The third electron miniband of a CdZnSe/ZnSe superlattice with eight layers in 21.2 nm

At zero in-plane momentum, an electron's envelope u(z) has H = −(d/dz) p (d/dz) + V, with p = (38.1/m) meV nm² for a relative mass m. These model layers repeat without end:

layer | material | d (nm) | V (meV) | m
1 | ZnSe | 2 | 250 | 0.16
2 | Cd0.3Zn0.7Se | 3.5 | 0 | 0.14
3 | Cd0.15Zn0.85Se | 1.5 | 120 | 0.15
4 | ZnSe | 2 | 250 | 0.16
5 | Cd0.3Zn0.7Se | 4 | 0 | 0.14
6 | Cd0.15Zn0.85Se | 2 | 120 | 0.15
7 | ZnSe | 1.2 | 250 | 0.16
8 | Cd0.3Zn0.7Se | 5 | 0 | 0.14

Enclose miniband 3 for all Bloch vectors, in meV.

All bounds are rounded outwards (lower ones down, upper ones up). Widths, gaps and percentages come from the printed bounds.

A free (Neumann) cut lets u jump, so it can only lower the levels. A hard (Dirichlet) one forces u = 0, and can only raise them. Neither leaves any dependence on the Bloch vector. Cutting all eight interfaces leaves boxes with levels V + p(jπ/d)², from j = 0 if free and j = 1 if hard. Here p ≈ 238.1, 272.14, 254.0, 238.1, 272.14, 254.0, 238.1, 272.14 and pπ²/d² ≈ 587.5, 219.3, 1114, 587.5, 167.9, 626.7, 1632, 107.4. Rounded outwards, the free levels start 0, 0, 0, 107 and the hard ones 108, 168, 220, 430.

Cutting through the middles of layers 1, 4 and 7 leaves three wells.

between layers | lowest free levels ≥ | lowest hard levels ≤
1 and 4 | 60.7, 199.9 | 77.6, 282.1
4 and 7 | 51.8, 170.9 | 65.5, 239.6
7 and 1 | 37.9, 155.7 | 64.2, 256.4

Sorted, these put miniband 3 in [60.7, 77.6] and miniband 4 above 155.7, which proves a gap between them.

Each level is certified by a count. A layer's solution with end values u and w gives ⟨H − E⟩ = a(u² + w²) − 2buw, where q = √(|E − V|/p), a = pq cot qd and b = pq/sin qd (hyperbolic if E < V). Adding these forms gives an exact Schur complement, a cyclic matrix in which neighbouring interfaces couple by −b (the last by +b if u is antiperiodic). So the levels below E number Σ ⌊qd/π⌋, over layers with E > V, plus that matrix's negative pivots (Wittrick–Williams).

By Floquet theory the bottom of miniband 3 is the third periodic level. At E = 69.9, with p and q unrounded in the later columns:

layer | E − V | q | qd | a | b
1 | −180.1 | 0.8697 | 1.739 | 220.27 | 75.06
2 | 69.9 | 0.5068 | 1.774 | −28.39 | 140.82
3 | −50.1 | 0.4441 | 0.666 | 193.67 | 157.43
4 | −180.1 | 0.8697 | 1.739 | 220.27 | 75.06
5 | 69.9 | 0.5068 | 2.027 | −67.72 | 153.65
6 | −50.1 | 0.4441 | 0.888 | 158.77 | 111.72
7 | −180.1 | 0.8697 | 1.044 | 265.74 | 166.52
8 | 69.9 | 0.5068 | 2.534 | −198.36 | 241.60

From the interface before layer 1, the diagonal is 21.91, 191.88, 165.28, 413.94, 152.55, 91.05, 424.51, 67.38 and the corner entry −241.60. These rounded entries have pivots 21.9, −65.3, 469, 361, 137, −81.3, 578, 11.3, of the same signs as the exact ones, so the count is 0 + 2 = 2 and the bottom is above 69.9.

The top of miniband 3 is the third antiperiodic level. At E = 71.5:

layer | E − V | q | qd | a | b
1 | −178.5 | 0.8658 | 1.732 | 219.504 | 75.345
2 | 71.5 | 0.5126 | 1.794 | −31.663 | 143.041
3 | −48.5 | 0.4370 | 0.655 | 192.916 | 157.790
4 | −178.5 | 0.8658 | 1.732 | 219.504 | 75.345
5 | 71.5 | 0.5126 | 2.050 | −72.531 | 157.223
6 | −48.5 | 0.4370 | 0.874 | 157.798 | 112.166
7 | −178.5 | 0.8658 | 1.039 | 265.176 | 166.773
8 | 71.5 | 0.5126 | 2.563 | −213.500 | 255.030

From the interface before layer 1, the diagonal is 6.004, 187.841, 161.253, 412.420, 146.973, 85.267, 422.974, 51.676 and the corner entry 255.030. These rounded entries have pivots 6.0, −758, 188, 280, 127, −110, 538, −3.6, of the same signs as the exact ones, so the count is 0 + 3 = 3 and the top is below 71.5.

Bisecting on the same count gives the levels for each choice of cut:

cut at | bottom ≥ | top ≤ | excess over the last row's width | time
every interface | 0 | 220 | 1.5×10⁴% | –
every barrier | 60.7 | 77.6 | 1027% | 0.5 s
middle of layer 1 only | 63.7 | 76.1 | 727% | 0.1 s on average
middle of layer 2 only | 63 | 171 | 7100% | –
middle of layer 3 only | 59.6 | 92.2 | 2073% | –
middle of layer 4 only | 68.31 | 71.83 | 135% | –
middle of layer 5 only | 63.8 | 159.2 | 6260% | –
middle of layer 6 only | 69.94 | 74.88 | 229% | –
middle of layer 7 only | 69.73 | 72.20 | 65% | –
middle of layer 8 only | 60 | 167 | 7033% | –
no cut | 69.98 | 71.48 | – | 95 ms

The free cut in layer 1 loses about 6.3 at the bottom. Adding γu² just after it and subtracting γu² just before it changes nothing in the uncut crystal, but makes the bound 68.06 at γ = 130, 69.98 at γ = 270 and 62.41 at γ = 540 meV nm. These γ are chosen from the uncut crystal's edge state, as about half, once and twice its p(du/dz)/u ≈ 269 there.

With no cut, the bottom is also at most 69.99 and the top at least 71.47, so the width lies in [1.48, 1.50]. Miniband 2 ends in [59.54, 59.55], so the gap below lies in [10.43, 10.45]. Miniband 4 starts in [170.43, 170.44], so the gap above lies in [98.95, 98.97].